A ladder of bounds on the lowest ¹A₁g, ³A₁g and ³T₁u levels of BeH₆⁸⁺ (centred octahedron, R = 1.5 bohr)

Two electrons move in the continuum around fixed nuclei: H(1) and H(2) are the poles of a regular octahedron and H(3), H(4), H(5) and H(6) go round its equator, all at a distance R from Be at its centre, where R = 1.5. In atomic units Ĥ = h₁ + h₂ + 1/r₁₂, with h = −∇²/2 − 4/r_Be − 1/r_H(1) − 1/r_H(2) − 1/r_H(3) − 1/r_H(4) − 1/r_H(5) − 1/r_H(6). Energies omit the nuclear repulsion, 6·4/1.5 + 12·1/2.1213 + 3·1/3 ≈ 22.657. The point group is Oh, with Be at (0, 0, 0) and H(1) at (0, 1.50, 0) and the others placed by symmetry. In each of the sectors ¹A₁g (totally symmetric), ³A₁g and ³T₁u (transforming like z), the levels are E₀ ≤ E₁ ≤ …, with each multiplet counted once. Enclose E₀.

Bounds are rounded outwards (lower ones and ρ down, upper ones up). Percentage gaps come from the printed numbers.

The simplest bound unites the centres. With the hydrogen-like g_A = −∇²/2 − 10/r_A, h = (2/5)g_Be + (1/10)g_H(1) + (1/10)g_H(2) + (1/10)g_H(3) + (1/10)g_H(4) + (1/10)g_H(5) + (1/10)g_H(6), so dropping the repulsion and filling each g's shells gives at least −100 for singlets (1s²) and −62.5 for triplets (1s 2s). The states of h below −2.96 are counted by the eigenvalues above 1 of its Birman–Schwinger kernel. Expanding that in 1428 Sturmians, with a bound on the rest, shows that eigenvalue number 18 is at most 0.969, so there are only 17: 3×a₁g + 3×t₁u + eg + t₂g. Gaussian orbitals |i⟩ approximate those, and eg + t₂g + 2×t₁u + 2×a₁g more, marked °, allow for correlation. Bounds on their residuals prove h ≥ Σ eᵢ|i⟩⟨i| − 2.96(1 − P), where P projects on all 30. These are the main ones used below, with their radius about the centre of charge, their mean inverse distance from each kind of centre (which shows where they sit) and their e:

orbital | √⟨r²⟩ | ⟨1/r_Be⟩ | ⟨1/r_H(1)⟩ | e
1a₁g | 0.433 | 4.00 | 0.67 | −12.002
1t₁u | 1.18 | 1.10 | 0.67 | −5.898
2a₁g | 1.36 | 1.19 | 0.66 | −5.791
2t₁u | 2.0 | 0.80 | 0.56 | −3.637
3a₁g | 2.3 | 0.79 | 0.48 | −3.350
3t₁u | 2.1 | 0.54 | 0.54 | −3.047
4t₁u° | 1.5 | 1.73 | 0.61 | −1.613
4a₁g° | 1.5 | 1.00 | 0.90 | −1.517
5a₁g° | 1.5 | 3.40 | 0.61 | −1.015

¹A₁g has 5·6/2 (a₁g⊗a₁g) + 5·6/2 (t₁u⊗t₁u) + 2·3/2 (eg⊗eg) + 2·3/2 (t₂g⊗t₂g) = 36 configurations. ³A₁g has 5·4/2 (a₁g⊗a₁g) + 5·4/2 (t₁u⊗t₁u) + 2·1/2 (eg⊗eg) + 2·1/2 (t₂g⊗t₂g) = 22 configurations. ³T₁u has 5·5 (a₁g⊗t₁u) + 5·2 (t₁u⊗eg) + 5·2 (t₁u⊗t₂g) = 45 configurations. Without repulsion a configuration has its bare energy, the sum of its e. A state with an electron outside P is only known to lie above −12.002 − 2.96 = −14.962, a ceiling on every bound from these orbitals. Bazley's projection restores part of the repulsion: by Cauchy–Schwarz, 1/r₁₂ is at least the operator that is (Q r₁₂ Q)⁻¹ on a set Q of configurations and 0 elsewhere, so that replacement lowers every level.

Alone in Q, a configuration is lifted by 1/⟨r₁₂⟩, which is less than its true ⟨1/r₁₂⟩, while the others stay at their bare energies. The lowest few are:

sector | configuration | bare | ⟨r₁₂⟩ | bare + 1/⟨r₁₂⟩ | ⟨1/r₁₂⟩
¹A₁g | (1a₁g)² | −12.002 − 12.002 = −24.004 | 0.5468 | −22.18 | 2.50
¹A₁g | 1a₁g 2a₁g | −12.002 − 5.791 = −17.793 | 1.323 | −17.04 | 1.08
¹A₁g | 1a₁g 3a₁g | −12.002 − 3.350 = −15.352 | 2.174 | −14.89 | 0.710
¹A₁g | 1a₁g 4a₁g° | −12.002 − 1.517 = −13.519 | 1.508 | −12.86 | 0.861
³A₁g | 1a₁g 2a₁g | −12.002 − 5.791 = −17.793 | 1.353 | −17.05 | 0.847
³A₁g | 1a₁g 3a₁g | −12.002 − 3.350 = −15.352 | 2.185 | −14.89 | 0.590
³A₁g | 1a₁g 4a₁g° | −12.002 − 1.517 = −13.519 | 1.513 | −12.86 | 0.765
³A₁g | 1a₁g 5a₁g° | −12.002 − 1.015 = −13.017 | 1.252 | −12.22 | 1.33
³T₁u | 1a₁g 1t₁u | −12.002 − 5.898 = −17.900 | 1.206 | −17.07 | 0.980
³T₁u | 1a₁g 2t₁u | −12.002 − 3.637 = −15.639 | 1.861 | −15.10 | 0.710
³T₁u | 1a₁g 3t₁u | −12.002 − 3.047 = −15.049 | 2.083 | −14.57 | 0.535
³T₁u | 1a₁g 4t₁u° | −12.002 − 1.613 = −13.615 | 1.313 | −12.85 | 1.23

With Q made of all configurations of the lowest orbitals (32 s in all), each sector's first two levels are bounded as follows:

orbitals | size of Q in ¹A₁g | E₀ ≥ | E₁ ≥ | size of Q in ³A₁g | E₀ ≥ | E₁ ≥ | size of Q in ³T₁u | E₀ ≥ | E₁ ≥
1 | 1 | −22.176 | −17.793 | 0 | −17.793 | −15.352 | 0 | −17.900 | −15.639
4 | 2 | −22.165 | −17.793 | 0 | −17.793 | −15.352 | 1 | −17.071 | −15.639
5 | 4 | −22.097 | −16.976 | 1 | −17.054 | −15.352 | 2 | −17.063 | −15.639
7 | 5 | −22.097 | −16.975 | 1 | −17.054 | −15.352 | 3 | −17.062 | −15.639
13 | 8 | −22.085 | −16.974 | 2 | −17.049 | −15.352 | 8 | −17.019 | −15.055
17 | 14 | −22.059 | −16.926 | 6 | −17.022 | ceiling | 15 | −17.017 | −15.053
25 | 22 | −21.994 | −16.917 | 11 | −17.009 | ceiling | 28 | −16.986 | −14.978
30 | 36 | −21.872 | −16.833 | 22 | −16.983 | ceiling | 45 | −16.979 | −14.971

For a normalized ψ of K symmetrized correlated Gaussians, λ = ⟨Ĥ⟩ is an upper bound and r = (Ĥ − λ)ψ is the residual. If λ < ρ ≤ E₁, then (Ĥ − E₀)(Ĥ − ρ) ≥ 0, which gives Temple's E₀ ≥ λ − ‖r‖²/(ρ − λ). Even with half its kinetic energy, h is certified to stay above −24. So with T the electrons' kinetic energy and any s > 0, Ĥ + c ≥ (T + s)/2 for c = 48 + s/2. Dividing the product by Ĥ + c discounts the residual's short wavelengths, and gives the weighted bound E₀ ≥ λ − μ(ρ + c)/(ρ − λ) for a certified μ ≥ 2⟨r|(T + s)⁻¹|r⟩. Both norms are rounded up far enough to cover the rounding of λ.

¹A₁g has ρ = −16.833, s = 10 and c = 53:

K | λ | ‖r‖² | μ | Temple's bound | weighted bound | seconds
1 | −20.254 | 135 | 2.50 | −59.8 | −46.685 | 0.3
2 | −21.318 | 119 | 0.709 | −47.9 | −27.036 | 0.7
4 | −21.578 | 74.9 | 0.175 | −37.4 | −22.912 | 1.8
8 | −21.645 | 39.7 | 0.0242 | −29.90 | −21.827 | 5.3
16 | −21.6547 | 13.0 | 0.00226 | −24.36 | −21.6717 | 14
32 | −21.65562 | 4.82 | 0.000178 | −22.656 | −21.65696 | 56

In the last row ρ − λ = 4.82262, so the weighted bound subtracts 0.000178·36.167/4.82262 ≤ 0.00134.

³A₁g has ρ = −14.962, s = 10 and c = 53:

K | λ | ‖r‖² | μ | Temple's bound | weighted bound | seconds
1 | −15.767 | 87.8 | 2.00 | −124.9 | −110.272 | 0.4
2 | −16.727 | 81.2 | 0.502 | −62.8 | −27.546 | 0.8
4 | −16.923 | 37.1 | 0.0632 | −35.9 | −18.149 | 2.0
8 | −16.961 | 25.2 | 0.0214 | −29.6 | −17.369 | 5.6
16 | −16.9707 | 11.1 | 0.00259 | −22.50 | −17.0198 | 17
32 | −16.97168 | 4.41 | 0.000216 | −19.17 | −16.97577 | 55

In the last row ρ − λ = 2.00968, so the weighted bound subtracts 0.000216·38.038/2.00968 ≤ 0.00409.

³T₁u has ρ = −14.971, s = 10 and c = 53:

K | λ | ‖r‖² | μ | Temple's bound | weighted bound | seconds
1 | −15.718 | 71.5 | 1.86 | −111.5 | −110.409 | 0.1
2 | −16.664 | 71.7 | 0.530 | −59.1 | −28.570 | 0.3
4 | −16.876 | 50.8 | 0.150 | −43.6 | −19.871 | 0.7
8 | −16.946 | 23.7 | 0.0297 | −29.0 | −17.518 | 1.9
16 | −16.960 | 11.5 | 0.00637 | −22.75 | −17.082 | 5.5
32 | −16.9630 | 5.99 | 0.000816 | −19.98 | −16.9786 | 18
64 | −16.96336 | 2.11 | 7.36×10⁻⁵ | −18.03 | −16.96477 | 71

In the last row ρ − λ = 1.99236, so the weighted bound subtracts 7.36×10⁻⁵·38.029/1.99236 ≤ 0.00141.

Here are the lower bounds together. In brackets is each one's gap to the best upper bound, relative to the ionization energy (the ion's ground energy, from a separate trial function, less this level's upper bound: −12.000 + 21.655 = 9.655 for ¹A₁g, −12.000 + 16.971 = 4.971 for ³A₁g, −12.000 + 16.963 = 4.963 for ³T₁u).

method | ¹A₁g | ³A₁g | ³T₁u
united centres | −100 (811%) | −62.5 (916%) | −62.5 (918%)
bare | −24.004 (24%) | −17.793 (17%) | −17.900 (19%)
Bazley, one configuration | −22.176 (5.4%) | −17.054 (1.7%) | −17.071 (2.2%)
Bazley, 30 orbitals | −21.872 (2.2%) | −16.983 (0.23%) | −16.979 (0.32%)
Temple | −22.656 (10%) | −19.17 (44%) | −18.03 (21%)
weighted | −21.65696 (0.014%) | −16.97577 (0.082%) | −16.96477 (0.028%)
E₀ ∈ | [−21.65696, −21.65562] | [−16.97577, −16.97168] | [−16.96477, −16.96336]

³A₁g − ¹A₁g is in [4.67985, 4.68528], and the first row whose bound on ³A₁g proves that order is "bare". ³T₁u − ¹A₁g is in [4.69085, 4.69360], and the first row whose bound on ³T₁u proves that order is "bare". Adding at least 22.656 for the centres puts ¹A₁g above 0.999, at least 14.596 above separated ground-state Be²⁺ + H⁺ + H⁺ + H⁺ + H⁺ + H⁺ + H⁺ (at most −(4 − 5/16)² ≤ −13.597, by a screened 1s² trial function). Adding at least 22.656 for the centres puts ³A₁g above 5.680, at least 14.180 above separated ground-state Be³⁺ + H + H⁺ + H⁺ + H⁺ + H⁺ + H⁺ (−8 − 1/2 = −8.5). The lowest triplet is ³A₁g, as the same methods give ³T₁u ≥ −16.96477, ³Eg ≥ −15.822, ³T₂g ≥ −15.276 and at least −14.962 in every other sector. The last trial functions have these means, which are not bounds (Σ runs over the electrons, and equivalent centres are averaged):

state | kinetic energy | r₁₂ | 1/r₁₂ | Σ1/r_Be | Σ1/r_H(1)
¹A₁g | 13.659 | 0.618 | 2.191 | 7.376 | 1.334
³A₁g | 10.397 | 1.44 | 0.791 | 5.066 | 1.316
³T₁u | 9.878 | 1.32 | 0.890 | 4.942 | 1.327